Linear HeHHe⁴⁺ along a magnetic field of 2.4e10 T

Nuclei of charges 2, 1 and 2 are fixed on the z axis at −0.04, 0 and 0.04, at distances r₁, r₂ and r₃ from the electron. In atomic units the nonrelativistic electron has H = ½(p + A)² − 50000 − 2/r₁ − 1/r₂ − 2/r₃, with A = 50000(−y, x, 0), so B = 100000, and the lowest Landau level is at 0. In the 3D continuum, enclose E, the second level with L_z = −1.

Bounds, including those on constants and percentages, are rounded outwards (lower ones down, upper ones up), as are the least and greatest depths. Gaps and percentages come from the printed numbers.

The Landau level n costs 100000n. Let Vₙ(z) be the attraction's element between levels 0 and n. A unit charge at the origin has V₀ = √50000·[(1 − 2ζ²)g + 2ζ]/2, with ζ = √50000·|z| and g = √π exp(ζ²) erfc ζ. That peaks at ½√(50000π) ≤ 199, where (Vₙ/V₀)² = 1/8, 3/64 and 25/1024 for n = 1, 2, 3, and falls as 1/|z| − 0.00002/|z|³. On n ≥ 1, a computed matrix norm gives 1/r ≤ 0.73n√B, so the attraction uses at most 5·0.73/√100000 ≤ 0.012 of those levels' cost. Completing the square on them puts E between the second levels of the 1D wells V₀ (of all the nuclei) and
  W = V₀ + Y/0.988,  Y = Σ Vₙχₙ over all n ≥ 1.
Freezing z gives χₙ = Vₙ/(100000n), and Schur's test allows the smoothed χₙ = (100000n + ½p_z²)⁻¹Vₙ. The table's Y is summed from unrounded Vₙ.
z | axial attraction | V₀ | V₁ | V₂ | frozen Y | smoothed Y
0 | ∞ | 297 | 70.9 | 43 | 0.067 | 0.049
0.02 | 183 | 176 | 4.47 | 0.32 | 2.0e-4 | 2.3e-4
0.04 | ∞ | 446 | 140 | 86 | 0.26 | 0.19
0.0415 | 1380 | 417 | 115 | 63 | 0.16 | 0.14
0.043 | 714 | 368 | 80.5 | 37 | 0.073 | 0.073
0.046 | 378 | 285 | 37.5 | 12 | 0.015 | 0.018
0.052 | 208 | 189 | 10.3 | 1.6 | 0.0011 | 0.0014
0.07 | 99.1 | 97.6 | 1.01 | 0.035 | 1.0e-5 | 1.1e-5
0.16 | 32.9 | 32.9 | 0.0232 | 4.9e-5 | 5.4e-9 | 5.4e-9

The nodes of u″ = −q²u, q² = 2(depth + ε), count the levels below ε. Take ε = −36.6 with the frozen W's greatest depth in each step, and ε = −9 with V₀'s least. Start from u(0) = 0, by symmetry, and carry q and u′/u unrounded.
z | greatest | q | final u′/u | least | q | final u′/u
0 to 0.033 | 298 | 22.9 | 24.3 | 174 | 18.2 | 26.6
0.033 to 0.04 | 447 | 28.6 | 15.8 | 275 | 23.1 | 19.2
0.04 to 0.046 | 447 | 28.6 | 9.86 | 284 | 23.5 | 14.2
0.046 to 0.053 | 285 | 22.3 | 5.94 | 179 | 18.4 | 10.8
0.053 to 0.065 | 180 | 16.9 | 2.28 | 111 | 14.3 | 7.34
0.065 to 0.08 | 113 | 12.4 | −0.0329 | 78.4 | 11.8 | 4.71
0.08 to 0.11 | 78.7 | 9.18 | −2.63 | 50.7 | 9.13 | 1.87
0.11 to 0.14 | 50.9 | 5.35 | −3.79 | 38.1 | 7.63 | 0.0912
0.14 to 0.19 | 38.3 | 1.84 | −4.90 | 27.2 | 6.03 | −1.78
0.19 to 0.29 | 27.3 | 4.31i | −5.84 | 17.4 | 4.10 | −4.38
Beyond 0.29 the depths 17.6 and 0 add a node if u′/u < −6.16 and −4.24. With 0 and 1 nodes in z > 0, −36.6 ≤ E ≤ −9.

With fine steps, and χ₁ to χ_N smoothed and used in the trial f(z)(|0⟩ + Σχₙ|n⟩):
N | lower | upper | gap/binding | seconds
0 | −20.4443 | −20.4384 | 0.029% | 0.8
1 | −20.4441 | −20.4403 | 0.019% | 0.7
3 | −20.4440 | −20.4406 | 0.017% | 0.8
10 | −20.4440 | −20.4407 | 0.016% | 0.8
Relative gaps use the electron's binding energy at the best upper bound, 20.4407, or about 556 eV. The adiabatic approximation, which keeps V₀ alone, has its level between −20.4417 and −20.4384. So the fine steps account for a gap of at most 0.017%, and that approximation misses at most 0.028% of the binding.

The adiabatic state has ⟨V₀⟩ ≈ 53.2 and √⟨z²⟩ ≈ 0.232 (uncertified), and rms distance from the axis √(4/100000) ≈ 0.00632.

At spacing R the nuclei repel with 6/R:
R | E from | to | total from | to
0.01 | −12.719 | −12.716 | 587.281 | 587.284
0.02 | −13.871 | −13.868 | 286.129 | 286.132
0.03 | −16.282 | −16.279 | 183.718 | 183.721
0.04 | −20.444 | −20.440 | 129.556 | 129.560
0.06 | −32.866 | −32.860 | 67.134 | 67.140
0.08 | −44.782 | −44.776 | 30.218 | 30.224
0.16 | −62.236 | −62.229 | −24.736 | −24.729
These points don't bracket a minimum. A lone He⁺ with L_z = −1 has its lowest level between −55.260 and −55.254, below every total here.